Frustration among seven commuting Pauli strings on three qubits

Each site has a spin ½ with Pauli matrices X, Y, Z, and a string is a product of these. Using the relations among its commuting terms, find the lowest eigenvalue E₀ of
  (a) H = 4Y₁X₂ − 5Y₁Y₃ − 2X₂Y₃ − 5Z₁Y₂Z₃ − 3X₁Y₂X₃ − 5X₁Z₂Z₃ − 3Z₁Z₂X₃
  (b) H = 2Y₁Y₂ + 4Y₁Y₃ + 2Y₂Y₃ + 5Z₁X₂Z₃ − 4Z₁Z₂X₃ − 3X₁X₂X₃ − 3X₁Z₂Z₃
  (c) H = 2Y₁Y₂ + 3Y₁Y₃ − 5Y₂Y₃ − 4X₁Z₂X₃ − 5Z₁X₂X₃ − 5X₁X₂Z₃ + 5Z₁Z₂Z₃
  (d) H = −Y₁Y₂ + 3Y₁Y₃ − 2Y₂Y₃ + 3X₁X₂X₃ + 3X₁Z₂Z₃ + 2Z₁Z₂X₃ + 2Z₁X₂Z₃

(a) Give each string the sign that H favours: g₁ = −Y₁X₂, g₂ = Y₁Y₃, g₃ = X₂Y₃, g₄ = Z₁Y₂Z₃, g₅ = X₁Y₂X₃, g₆ = X₁Z₂Z₃, g₇ = Z₁Z₂X₃. With the projectors uₖ = (1 − gₖ)/2,
  H = −27 + 8u₁ + 10u₂ + 4u₃ + 10u₄ + 6u₅ + 10u₆ + 6u₇.

Where a product is −1, at least one factor is −1. Among the frustrated products are
  g₁g₂g₃ = (−X₂Y₃)(X₂Y₃) = −1, so u₁ + u₂ + u₃ ≥ 1
  g₂g₄g₅ = (−X₁Y₂X₃)(X₁Y₂X₃) = −1, so u₂ + u₄ + u₅ ≥ 1
With weights 4 and 6 they add up to 4u₁ + 10u₂ + 4u₃ + 6u₄ + 6u₅ ≥ 10. No coefficient exceeds H's, so E₀ ≥ −27 + 10 = −17.

The strings g₁, g₂ and g₄ are independent, so some state has g₁ = g₂ = g₄ = 1. In it
  g₃ = −g₁g₂ = −1
  g₅ = −g₂g₄ = −1
  g₆ = g₁g₄ = 1
  g₇ = g₁g₂g₄ = 1
It pays for g₃ and g₅, and has energy −27 + 4 + 6 = −17. The bounds meet, so E₀ = −17.

(b) Let g₁ = −Y₁Y₂, g₂ = −Y₁Y₃, g₃ = −Y₂Y₃, g₄ = −Z₁X₂Z₃, g₅ = Z₁Z₂X₃, g₆ = X₁X₂X₃, g₇ = X₁Z₂Z₃. Then
  H = −23 + 4u₁ + 8u₂ + 4u₃ + 10u₄ + 8u₅ + 6u₆ + 6u₇.

Among the frustrated products are
  g₁g₂g₃ = (Y₂Y₃)(−Y₂Y₃) = −1, so u₁ + u₂ + u₃ ≥ 1
  g₂g₅g₇ = (−X₁Z₂Z₃)(X₁Z₂Z₃) = −1, so u₂ + u₅ + u₇ ≥ 1
With weights 4 and 4 they add up to 4u₁ + 8u₂ + 4u₃ + 4u₅ + 4u₇ ≥ 8, so E₀ ≥ −23 + 8 = −15.

The strings g₁, g₂ and g₄ are independent, so some state has g₁ = g₄ = 1, g₂ = −1. In it
  g₃ = −g₁g₂ = 1
  g₅ = −g₁g₂g₄ = 1
  g₆ = −g₂g₄ = 1
  g₇ = g₁g₄ = 1
It pays for g₂, and has energy −23 + 8 = −15. The bounds meet, so E₀ = −15.

(c) Let g₁ = −Y₁Y₂, g₂ = −Y₁Y₃, g₃ = Y₂Y₃, g₄ = X₁Z₂X₃, g₅ = Z₁X₂X₃, g₆ = X₁X₂Z₃, g₇ = −Z₁Z₂Z₃. Then
  H = −29 + 4u₁ + 6u₂ + 10u₃ + 8u₄ + 10u₅ + 10u₆ + 10u₇.

Among the frustrated products are
  g₁g₆g₇ = (Z₁Z₂Z₃)(−Z₁Z₂Z₃) = −1, so u₁ + u₆ + u₇ ≥ 1
  g₂g₄g₇ = (Z₁Z₂Z₃)(−Z₁Z₂Z₃) = −1, so u₂ + u₄ + u₇ ≥ 1
With weights 4 and 6 they add up to 4u₁ + 6u₂ + 6u₄ + 4u₆ + 10u₇ ≥ 10, so E₀ ≥ −29 + 10 = −19.

The strings g₁, g₂ and g₄ are independent, so some state has g₁ = g₂ = −1, g₄ = 1. In it
  g₃ = g₁g₂ = 1
  g₅ = −g₁g₄ = 1
  g₆ = g₁g₂g₄ = 1
  g₇ = −g₂g₄ = 1
It pays for g₁ and g₂, and has energy −29 + 4 + 6 = −19. The bounds meet, so E₀ = −19.

(d) Let g₁ = Y₁Y₂, g₂ = −Y₁Y₃, g₃ = Y₂Y₃, g₄ = −X₁X₂X₃, g₅ = −X₁Z₂Z₃, g₆ = −Z₁Z₂X₃, g₇ = −Z₁X₂Z₃. Then
  H = −16 + 2u₁ + 6u₂ + 4u₃ + 6u₄ + 6u₅ + 4u₆ + 4u₇.

Among the frustrated products are
  g₁g₂g₃ = (−Y₂Y₃)(Y₂Y₃) = −1, so u₁ + u₂ + u₃ ≥ 1
  g₂g₅g₆ = (Z₁Z₂X₃)(−Z₁Z₂X₃) = −1, so u₂ + u₅ + u₆ ≥ 1
  g₃g₄g₅ = (X₁Z₂Z₃)(−X₁Z₂Z₃) = −1, so u₃ + u₄ + u₅ ≥ 1
With weights 2, 4 and 2 they add up to 2u₁ + 6u₂ + 4u₃ + 2u₄ + 6u₅ + 4u₆ ≥ 8, so E₀ ≥ −16 + 8 = −8.

The strings g₁, g₂ and g₄ are independent, so some state has g₁ = g₂ = g₄ = 1. In it
  g₃ = −g₁g₂ = −1
  g₅ = g₁g₂g₄ = 1
  g₆ = −g₁g₄ = −1
  g₇ = g₂g₄ = 1
It pays for g₃ and g₆, and has energy −16 + 4 + 4 = −8. The bounds meet, so E₀ = −8.